Ground-state bootstrap of a chain of double wells

On the whole of ℝ³, with ħ = 1, H = ½(p_x² + p_y² + p_z²) + V and
  V = −0.5(x² + y² + z²) + 0.5(x⁴ + y⁴ + z⁴) + 2[(x² − y²)² + (y² − z²)²] + x.
Bound the ground energy E₀ on both sides.

Bounds, including derived ones, are rounded outwards (lower ones down, upper ones up). Widths, growth factors and percentages come from the printed numbers, and keep two significant digits.

Expanded, V = 2.5x⁴ − 4x²y² + 4.5y⁴ − 4y²z² + 2.5z⁴ − 0.5x² − 0.5y² − 0.5z² + x. The ground state is invariant under z → −z and y → −y. The partial derivatives of V are
  V_x = 10x³ − 8xy² − x + 1
  V_y = −8x²y + 18y³ − 8yz² − y
  V_z = −8y²z + 10z³ − z
Stationarity, ⟨[H, O]⟩ = 0, gives
  O = xp_x: ⟨p_x²⟩ = 10⟨x⁴⟩ − 8⟨x²y²⟩ − ⟨x²⟩ + ⟨x⟩
  O = yp_y: ⟨p_y²⟩ = −8⟨x²y²⟩ + 18⟨y⁴⟩ − 8⟨y²z²⟩ − ⟨y²⟩
  O = zp_z: ⟨p_z²⟩ = −8⟨y²z²⟩ + 10⟨z⁴⟩ − ⟨z²⟩
  O = p_x: 10⟨x³⟩ − 8⟨xy²⟩ − ⟨x⟩ + 1 = 0
So E₀ = ⟨ε⟩, with ε = 7.5x⁴ − 12x²y² + 13.5y⁴ − 12y²z² + 7.5z⁴ − x² − y² − z² + 1.5x.

Every state has ⟨O†O⟩ ≥ 0, and the ground state also has ⟨O†[H, O]⟩ ≥ 0, as O cannot lower its energy. For O = ∂_x + W, with a polynomial W, these are ⟨P⟩ ≥ 0 and ⟨N⟩ ≥ 0, where
  P = xV_x + W² − W_x, N = ½V_xx − 2WV_x + 0.5|∇W|², and likewise in the other variables.

From below:
  O = ∂_x + 0.2 + 0.6x − x² + 0.8y²: P₁ = 11x⁴ − 9.6x²y² + 0.64y⁴ − 1.2x³ + 0.96xy² − 1.04x² + 0.32y² + 3.24x − 0.56
  O = ∂_y + 0.7y: P₂ = −8x²y² + 18y⁴ − 8y²z² − 0.51y² − 0.7
  O = ∂_z + 0.7z: P₃ = −8y²z² + 10z⁴ − 0.51z² − 0.7
  ε − 0.5P₁ − 0.5P₂ − 0.5P₃ = 2x⁴ − 3.2x²y² + 4.18y⁴ − 4y²z² + 2.5z⁴ + 0.6x³ − 0.48xy² − 0.48x² − 0.905y² − 0.745z² − 0.12x + 0.98
This equals 0.1 + vᵀGv, where the positive pivots of G's Gaussian elimination show that it is a sum of squares:
  v = (z², y², x², x, 1), G = [2.5, −2, 0, 0, −0.3725; −2, 4.18, −1.6, −0.24, −0.4525; 0, −1.6, 2, 0.3, −0.28; 0, −0.24, 0.3, 0.08, −0.06; −0.3725, −0.4525, −0.28, −0.06, 0.88], pivots ≈ 2.5, 2.6, 1.0, 0.035, 0.046
Hence E₀ ≥ 0.1.

From above:
  O = ∂_x + 5.1x: N₄ = −102x⁴ + 81.6x²y² + 25.2x² − 4y² − 10.2x + 12.505
  O = ∂_y + 7.3y: N₅ = 116.8x²y² − 262.8y⁴ + 116.8y²z² − 4x² + 41.6y² − 4z² + 26.145
  O = ∂_z + 5.5z: N₆ = 88y²z² − 110z⁴ − 4y² + 26z² + 14.625
  −ε − 0.09N₄ − 0.07N₅ − 0.09N₆ + 0.1V_x = 1.68x⁴ − 3.52x²y² + 4.896y⁴ − 4.096y²z² + 2.4z⁴ + x³ − 0.8xy² − 0.988x² − 1.192y² − 1.06z² − 0.682x − 4.17185
This equals −6.8 + vᵀGv:
  v = (z², y², x², x, 1), G = [2.4, −2.048, 0, 0, −0.53; −2.048, 4.896, −1.76, −0.4, −0.596; 0, −1.76, 1.68, 0.5, −0.6; 0, −0.4, 0.5, 0.212, −0.341; −0.53, −0.596, −0.6, −0.341, 2.62815], pivots ≈ 2.4, 3.1, 0.70, 0.051, 0.14
Hence E₀ ≤ 6.8.

Give weight 1 to x, y and z and weight 2 to each momentum. Both conditions, for all O up to a total weight, and stationarity, for products of two such O, form a semidefinite program in the moments. Its least and greatest ⟨H⟩ bound E₀, and its duals are checked exactly. The width between the bounds is relative to the zero-point energy, E₀ − min V ≈ 3.21.

constraints | free moments | lower | upper | width | seconds
⟨V⟩ with position moments only | 13 | −1.1711 | none | — | 0.03
weight 2, without ⟨O†[H, O]⟩ ≥ 0 | 12 | 0.18 | none | — | 0.04
weight 2 (13 operators) | 17 | 0.18 | 6.07 | 1.8 | 0.07
weight 3 (32 operators) | 45 | 1.998 | 2.53 | 0.17 | 0.2
weight 4 (71 operators) | 85 | 2.0401 | 2.066 | 0.0081 | 1
weight 5 (140 operators) | 165 | 2.041592 | 2.04193 | 1.1×10⁻⁴ | 10

Trial states give E₀ ≤ 2.082 (Hartree product) and E₀ ≤ 2.041627 (24 oscillator states a variable). The bootstrap's upper bound passes the first at weight 4.

With constraints left out at weight 4, each bound's distance from the opposite end of the best interval, [2.041592, 2.041627], grows by the factor in brackets:

restriction | lower | upper
momenta appear in no product | 1.974 (×44) | 6.05 (×160)
no product of two momenta | 2.0360 (×3.7) | 2.079 (×1.5)
⟨O†O⟩ only without momenta | 0.76 (×840) | 3.20 (×47)
no O of weight 4 acts on y | 2.020 (×14) | 2.34 (×12)
no O of weight 4 acts on z | 2.025 (×11) | 2.25 (×8.5)

The same constraints bound other means. The further columns are uncertified.

mean of | certified at weight 4 | a loose optimum at weight 2, without ⟨O†[H, O]⟩ ≥ 0 | Hartree product state
x | [−0.2820, −0.2731] | −0.068 | −0.26
x² | [0.3163, 0.3223] | 0.72 | 0.31
y² | [0.2408, 0.2498] | 0.73 | 0.23
z² | [0.2663, 0.2731] | 0.73 | 0.26
x²y² | [0.0899, 0.0957] | 0.52 | 0.072
y²z² | [0.0740, 0.0801] | 0.53 | 0.061
x²z² | [0.0863, 0.0923] | 0.52 | 0.080
x⁴ | [0.2445, 0.2507] | 0.53 | 0.23
p_x² | [1.130, 1.147] | 0.35 | 1.13

The covariance of x² and y² is in [0.009, 0.020], so they are correlated. The variance of z is at least 0.266, so the dipole sum rule makes its polarizability at least 4 × 0.266² ≥ 0.283. A Gaussian with variances 0.22, 0.2 and 0.24, centred at (−0.23, 0, 0), gives E₀ ≤ 2.234, above the best upper bound by 6.0% of the zero-point energy.